Replacing the long-range repulsion in a 12-dot piece of the triangular lattice by a short-range lower bound

The dots, with one orbital each, lie on a triangular grid:

     1   2   3
   4       5   6   7
 8   9  10      11
      12

The 17 nearest-neighbour bonds are 1–2–3, 5–6–7, 8–9–10, 1–4, 2–5, 3–5, 3–6, 4–8, 4–9, 5–10, 6–11, 7–11, 9–12 and 10–12. The Hamiltonian is H = −t Σ hᵢⱼ + U Σ nᵢ↑nᵢ↓ + Σ Vᵢⱼnᵢnⱼ, where hᵢⱼ = Σσ (c†ᵢσ cⱼσ + h.c.) hops along a bond. Here t = 1 and U = 6, so energies are in units of t. The last sum has each pair of dots once. At r spacings apart, Vᵢⱼ is 2/r rounded to 0.01.

E₀ is the lowest energy of this finite extended Hubbard model with three electrons. How much of the repulsion can a short-range model keep, while staying below it as an operator?

Bounds are rounded outwards (lower ones down, upper ones up), and the uniform repulsion W is rounded down. Errors come from the printed numbers.

Up to one-body terms the repulsion is ½Σᵢⱼ Vᵢⱼnᵢnⱼ, with Vᵢᵢ = U. Some of its rows are:
dot 1: 6.00, 2.00, 1.00, 2.00, 1.15, 0.76, 0.55, 1.00, 1.15, 1.00, 0.58, 0.76
dot 2: 2.00, 6.00, 2.00, 1.15, 2.00, 1.15, 0.76, 0.76, 1.00, 1.15, 0.76, 0.76
dot 3: 1.00, 2.00, 6.00, 0.76, 2.00, 2.00, 1.15, 0.58, 0.76, 1.00, 1.00, 0.67
dot 4: 2.00, 1.15, 0.76, 6.00, 1.00, 0.67, 0.50, 2.00, 2.00, 1.15, 0.55, 1.00
dot 5: 1.15, 2.00, 2.00, 1.00, 6.00, 2.00, 1.00, 0.76, 1.15, 2.00, 1.15, 1.00
dot 6: 0.76, 1.15, 2.00, 0.67, 2.00, 6.00, 2.00, 0.55, 0.76, 1.15, 2.00, 0.76

Put xᵢ = nᵢ − ρᵢ, with ρ = (0.12, 0.25, 0.28, 0.25, 0.29, 0.38, 0.28, 0.23, 0.35, 0.16, 0.26, 0.15) rounded from the density of H's numerical ground state, so that Σxᵢ = 0; all eigenvalues below are on such neutral vectors. If V − W is positive semidefinite on them, dropping ½x·(V − W)x can only lower the energy. This is Onsager's argument, and it leaves the repulsion W and a one-body potential. The simpler model's ground state, tried in the full H, also gives an upper bound. A uniform on-site W can be as large as V's least eigenvalue, 3.199, whose charge pattern is (0.31, −0.45, 0.18, −0.25, 0.49, −0.42, 0.10, −0.01, 0.24, −0.34, 0.11, 0.03). With W = 3.19, the dropped term's mean in H's numerical ground state is spread over V's eigenvectors as follows.

eigenvalue v | ⟨x²⟩ along it | ½(v − 3.19)⟨x²⟩
3.199 | 0.2614 | 0.001
3.459 | 0.2127 | 0.029
3.511 | 0.2864 | 0.046
3.714 | 0.2603 | 0.068
3.939 | 0.2606 | 0.098
4.014 | 0.2553 | 0.105
4.374 | 0.2129 | 0.126
4.930 | 0.1885 | 0.164
6.181 | 0.1502 | 0.225
6.969 | 0.1227 | 0.232
9.057 | 0.0599 | 0.176

A small semidefinite program then chooses, for each of three ranges, a W that is positive semidefinite on neutral vectors and makes that mean nearly least, and V − W ⪰ 0 is checked exactly after rounding. The longest-ranged W is not shown. The table has each entry where some W isn't 0.

dot or pair | V | W on-site | W up to one bond
1 | 6.00 | 3.07 | 4.43
2 | 6.00 | 2.97 | 4.70
3 | 6.00 | 3.69 | 4.32
4 | 6.00 | 3.31 | 4.47
5 | 6.00 | 3.28 | 4.24
6 | 6.00 | 3.07 | 4.43
7 | 6.00 | 3.99 | 5.20
8 | 6.00 | 4.09 | 4.75
9 | 6.00 | 3.32 | 4.71
10 | 6.00 | 3.00 | 4.51
11 | 6.00 | 3.80 | 5.18
12 | 6.00 | 3.91 | 4.63
1–2 | 2.00 | 0 | 0.85
1–4 | 2.00 | 0 | 0.64
2–3 | 2.00 | 0 | 0.80
2–5 | 2.00 | 0 | 0.68
3–5 | 2.00 | 0 | 0.56
3–6 | 2.00 | 0 | 0.48
4–8 | 2.00 | 0 | 0.83
4–9 | 2.00 | 0 | 0.74
5–6 | 2.00 | 0 | 0.53
5–10 | 2.00 | 0 | 0.57
6–7 | 2.00 | 0 | 0.92
6–11 | 2.00 | 0 | 0.96
7–11 | 2.00 | 0 | 1.33
8–9 | 2.00 | 0 | 0.88
9–10 | 2.00 | 0 | 0.78
9–12 | 2.00 | 0 | 0.86
10–12 | 2.00 | 0 | 0.79

Each interacting model's energy is certified by Cholesky factorization in every spin sector, in about 0.06 s. The best determinant found gives −4.758, which is 0.242 above the last row's upper bound. Errors are measured from that bound, as shares of this correlation energy.

W | largest eigenvalue of V − W | dropped term's mean in H's state | Σ⟨nᵢ↑nᵢ↓⟩ in the simpler model | E₀ ≥ | E₀ ≤ | lower bound's error
none (Hartree) | 9.06 | 4.891 | 0.18 | −10.428 | −4.182 | 2243%
uniform on-site | 5.87 | 1.270 | 0.07 | −6.433 | −4.788 | 592%
on-site | 5.51 | 0.965 | 0.07 | −6.125 | −4.799 | 465%
up to one bond | 2.45 | 0.276 | 0.05 | −5.291 | −4.984 | 120%
up to two bonds | 0.70 | 0.103 | 0.04 | −5.105 | −4.999 | 43%
all of V | 0.00 | 0.000 | 0.04 | −5.001 | −5.000 | –

Cutting V off in the fluctuations x, while keeping the one-body potential, isn't safe. Taking U alone or U and the bonds' Vᵢⱼ as W leaves least eigenvalues of −2.80 and −3.02 in V − W, and gives energies of about −3.147 and −4.729, both above E₀.